Ground-state bootstrap of an anharmonic well in a magnetic field

A spinless particle of unit mass and charge moves in ℝ², with ħ = 1, in a uniform field B = 3 across the plane. H = ½(p − A)² + V, with A = ½B(−y, x) and
  V = −0.5(x² + y²) + (x² + y²)² + x²y².
Bound the ground energy E₀ on both sides.

Bounds, including those on V and trial energies, are rounded outwards (lower ones down, upper ones up). Widths, growth factors and percentages come from the printed numbers, and keep two significant digits.

Expanded,
  H = 0.5p_x² + 0.5p_y² − 1.5xp_y + 1.5yp_x + x⁴ + 3x²y² + y⁴ + 0.625x² + 0.625y².
Means are averaged over the symmetries (x, y) → (−x, −y); y → −y with complex conjugation; (x, y) → (y, −x). The equations of motion are
  i[H, x] = p_x + 1.5y
  i[H, y] = p_y − 1.5x
  i[H, p_x] = 1.5p_y − 4x³ − 6xy² − 1.25x
  i[H, p_y] = −1.5p_x − 6x²y − 4y³ − 1.25y
and stationarity gives
  O = xp_x: ⟨p_x²⟩ + 1.5⟨xp_y⟩ + 1.5⟨yp_x⟩ − 4⟨x⁴⟩ − 6⟨x²y²⟩ − 1.25⟨x²⟩ = 0
  O = yp_y: ⟨p_y²⟩ − 1.5⟨xp_y⟩ − 1.5⟨yp_x⟩ − 6⟨x²y²⟩ − 4⟨y⁴⟩ − 1.25⟨y²⟩ = 0
No operator lowers the ground energy, so ⟨O†[H, O]⟩ ≥ 0:
  O = x − iy: −⟨xp_y⟩ + ⟨yp_x⟩ + 1.5⟨x²⟩ + 1.5⟨y²⟩ + 1 ≥ 0
  O = p_x + ip_y: −1.5⟨p_x²⟩ − 1.5⟨p_y²⟩ + 4⟨x³p_y⟩ − 6⟨x²yp_x⟩ + 6⟨xy²p_y⟩ − 4⟨y³p_x⟩ + 1.25⟨xp_y⟩ − 1.25⟨yp_x⟩ + 9⟨x²⟩ + 9⟨y²⟩ + 1.25 ≥ 0
  O = p_x − ip_y: 1.5⟨p_x²⟩ + 1.5⟨p_y²⟩ − 4⟨x³p_y⟩ + 6⟨x²yp_x⟩ − 6⟨xy²p_y⟩ + 4⟨y³p_x⟩ − 1.25⟨xp_y⟩ + 1.25⟨yp_x⟩ + 9⟨x²⟩ + 9⟨y²⟩ + 1.25 ≥ 0
  O = p_x − ix: −⟨p_x²⟩ + 1.5⟨xp_y⟩ − 1.5⟨yp_x⟩ − 4⟨x⁴⟩ − 6⟨x²y²⟩ + 4.75⟨x²⟩ + 3⟨y²⟩ + 1.125 ≥ 0
  O = p_y − iy: −⟨p_y²⟩ + 1.5⟨xp_y⟩ − 1.5⟨yp_x⟩ − 6⟨x²y²⟩ − 4⟨y⁴⟩ + 3⟨x²⟩ + 4.75⟨y²⟩ + 1.125 ≥ 0
Products of x and p are Weyl-ordered.

The lowest Landau level and V ≥ −0.063, which a sum of squares proves, give E₀ ≥ 1.437. With mixed moments, H equals 1.53 + 1.032x²y² + Σ v†Gv, where the positive pivots of G's Gaussian elimination show that it is a sum of squares:
  v = (y², x², 1), G = [1, 0.984, −0.5425; 0.984, 1, −0.5425; −0.5425, −0.5425, 0.314], pivots ≈ 1.0, 0.032, 0.017
    v†Gv = x⁴ + 1.968x²y² + y⁴ − 1.085x² − 1.085y² + 0.314
  v = (p_y, ip_x, iy, x), G = [0.5, −0.406, −0.922, −0.75; −0.406, 0.5, 0.75, 0.922; −0.922, 0.75, 1.71, 1.39; −0.75, 0.922, 1.39, 1.71], pivots ≈ 0.50, 0.17, 0.0098, 0.0077
    v†Gv = 0.5p_x² + 0.5p_y² − 1.5xp_y + 1.5yp_x + 1.71x² + 1.71y² − 1.844
So E₀ ≥ 1.53.

By themselves, squares O†O with O above weight 2 add nothing, since their leading terms can't cancel. They count in the rows that impose both ⟨O†O⟩ ≥ 0 and ⟨O†[H, O]⟩ ≥ 0. The weights are 1 for x and y and 2 for each momentum. The table has the least and greatest ⟨H⟩ that the constraints allow, for all O up to a weight, from exactly checked semidefinite duals. The width between them is relative to E₀ − min V ≈ 1.89.

constraints | free moments | lower | upper | width | seconds
squares only | 5 | 1.55 | none | — | 0.03
both, weight 2 | 5 | 1.55 | 2.26 | 0.38 | 0.05
both, weight 3 | 10 | 1.8281 | 1.863 | 0.018 | 0.08
both, weight 4 | 16 | 1.830444 | 1.83069 | 1.3×10⁻⁴ | 0.2
both, weight 5 | 25 | 1.83045742 | 1.83045782 | 2.1×10⁻⁷ | 0.5

A trial state with 46 oscillator states a mode gives E₀ ≤ 1.83045747. With constraints left out at weight 4, each bound's distance from the opposite end of the best interval, [1.83045742, 1.83045747], grows by the factor in brackets:

restriction | lower | upper
momenta appear in no product | 1.801 (×2200) | 2.25 (×1800)
no product of two momenta | 1.830362 (×7.1) | 1.83088 (×1.8)
no O above weight 2 mixes variables | 1.8205 (×740) | 1.856 (×110)
⟨O†[H, O]⟩ ≥ 0 only to weight 3, stationarity kept | 1.8281 (×180) | 1.863 (×140)
⟨O†O⟩ only to weight 3 | 1.8293 (×86) | 1.8388 (×36)

With ⟨H⟩ at most the trial state's energy, the constraints bound other means, beside uncertified values.

mean of | certified at weight 4 | an optimum with squares only
L = xp_y − yp_x | [0.000496, 0.000569] | 0 within 10⁻⁴
x² + y² | [0.44905, 0.44913] | 0.54
(x² + y²)² | [0.37759, 0.37768] | 0.29

The trial states (x + iy)ᵐ exp(−(x² + y²)/4v) have energies
  m = 0: 0.25/v + 1.25v + 9v² ≤ 1.847 at v = 0.22
  m = 1: 0.5/v − 1.5 + 2.5v + 27v² ≤ 2.580 at v = 0.2
At B = 0, weight 4 and a trial state put the ground energy in [1.274827, 1.274858], so the diamagnetic shift is in [0.5555994, 0.5556305]. Keeping the zero-field state adds B²⟨x² + y²⟩/8 ≈ 0.6151, which is 11% above the shift's upper bound. In other fields, at weight 4:

B | E₀ | ⟨xp_y − yp_x⟩
1.5 | [1.42436, 1.42516] | [0.0001, 0.0007]
4.5 | [2.403270, 2.403338] | [0.0005, 0.0008]
6 | [3.065318, 3.065357] | [0.0006, 0.0009]